Bottom of the lowest band, from local energies, in a tetragonal lattice with space group P4₁22

A particle in the infinite continuum has H = −∇² + V, where

V = 0.2 C₁ + 0.2 C₂
C₁ = cos x + cos y
C₂ = sin x sin z − sin y cos z

The coordinates are the phases bᵢ·r of the cell's reciprocal basis, so ∇² = ∂x² + ∂y² + 0.75∂z², with energies in units of ħ²b₁²/2m. Reciprocal vectors G = (h, j, l) have integer entries, and |G|² = h² + j² + 0.75l². Bound the least energy E₀, which is measured from V's mean.

Bounds are rounded outwards (lower ones down, upper ones up). Percentages come from the printed numbers.

Term by term V ≥ −(0.2×2 + 0.2×2) = −0.8, and subdividing the cell proves V ≥ v = −0.49. To improve on E₀ ≥ −0.49, write H = (∇ + ∇S)†·(∇ + ∇S) + ε, with S real and periodic. Here ε = V + ∇²S − |∇S|² is the local energy of exp(−S). The first term is nonnegative and annihilates exp(−S), so min ε ≤ E₀ ≤ max ε (Barta).

Build S from C₁ and C₂. Each symmetrized wave C below has −∇²C = tC, so its coefficient in ∇Cᵢ·∇Cⱼ is that in CᵢCⱼ times (tᵢ + tⱼ − t)/2.

wave | t | size at most
C₁ | 1 | 2
C₂ | 1.75 | 2
C₃ = cos x cos y | 2 | 1
C₄ = cos x sin y cos z − sin x cos y sin z | 2.75 | 2
C₅ = cos 2x + cos 2y | 4 | 2
C₆ = sin 2x sin z − sin 2y cos z | 4.75 | 2
C₇ = sin x sin y sin 2z | 5 | 1
C₈ = cos 2x cos 2z − cos 2y cos 2z | 7 | 2

C₁² = 1 + 2 C₃ + (1/2) C₅, so |∇C₁|² = 1 − (1/2) C₅
C₁C₂ = −C₄ + (1/2) C₆, so ∇C₁·∇C₂ = −(1/2) C₆
C₂² = 1/2 − (1/4) C₅ − C₇ + (1/4) C₈, so |∇C₂|² = 7/8 + (1/16) C₅ + (3/4) C₇ − (7/16) C₈

For S = s₁C₁ + s₂C₂, ε has mean −s₁² − 0.875 s₂², and its terms include C₁ times 0.2 − s₁ and C₂ times 0.2 − 1.75 s₂.

The coefficients 0.2 and 4/35 would make ∇²S cancel V. Tuned for a term-by-term estimate, S = 0.2 C₁ + 0.11 C₂ gives
ε = −0.0505875 + 0.0075 C₂ + 0.01924375 C₅ + 0.022 C₆ − 0.009075 C₇ + 0.00529375 C₈.
The waves add up to at most 0.11715 in size, so E₀ ≥ −0.1678.

Tuned for the true minimum, S = 0.17 C₁ + 0.1 C₂ gives
ε = −0.03765 + 0.03 C₁ + 0.025 C₂ + 0.013825 C₅ + 0.017 C₆ − 0.0075 C₇ + 0.004375 C₈.
At (π/2, π/2, 0), ε ≈ −0.0903, and subdivision proves −0.0972 ≤ ε ≤ 0.070 everywhere.

Since min ε is concave in S, it can be maximized numerically, and then proved by subdivision. The listed waves join S in order of their terms' sizes in the last ε above. The shortfall is measured from the upper end of −0.0504099 ≤ E₀ ≤ −0.0504098, which Ritz's method and a Schur complement give in 642 fully symmetric functions (the ground state is positive, so it has that symmetry).

waves in S | rounded coefficients of C₁, C₂ | E₀ ≥ | relative shortfall | time
C₁ and C₂ | 0.17, 0.10 | −0.0954 | 89% | 94 ms
+ C₅, C₆ | 0.20, 0.11 | −0.0638 | 27% | 0.1 s
+ C₃, C₄, C₇, C₈ | 0.20, 0.11 | −0.0552 | 9.5% | 0.4 s
+ 8 more from the previous row's ε | 0.20, 0.11 | −0.05095 | 1.1% | 2.8 s
+ 16 more from the previous row's ε | 0.20, 0.11 | −0.050470 | 0.12% | 1.0 s

Add one wave to C₁ and C₂ and optimize again. C₃ with a rounded coefficient of 0.016 gives E₀ ≥ −0.0932 (removing 4.9% of the shortfall), C₄ with 0.0049 gives −0.0912 (9.3%), C₅ with 0.0039 gives −0.0818 (30%), C₆ with 0.0036 gives −0.0887 (15%) and C₇ with −0.0015 gives −0.0905 (11%). C₈ removes little or nothing.

Second-order perturbation theory gives −0.2²×1/1 − 0.2²×(1/2)/1.75 ≈ −0.05143, which is provably too low, by about 2.0% of |E₀|.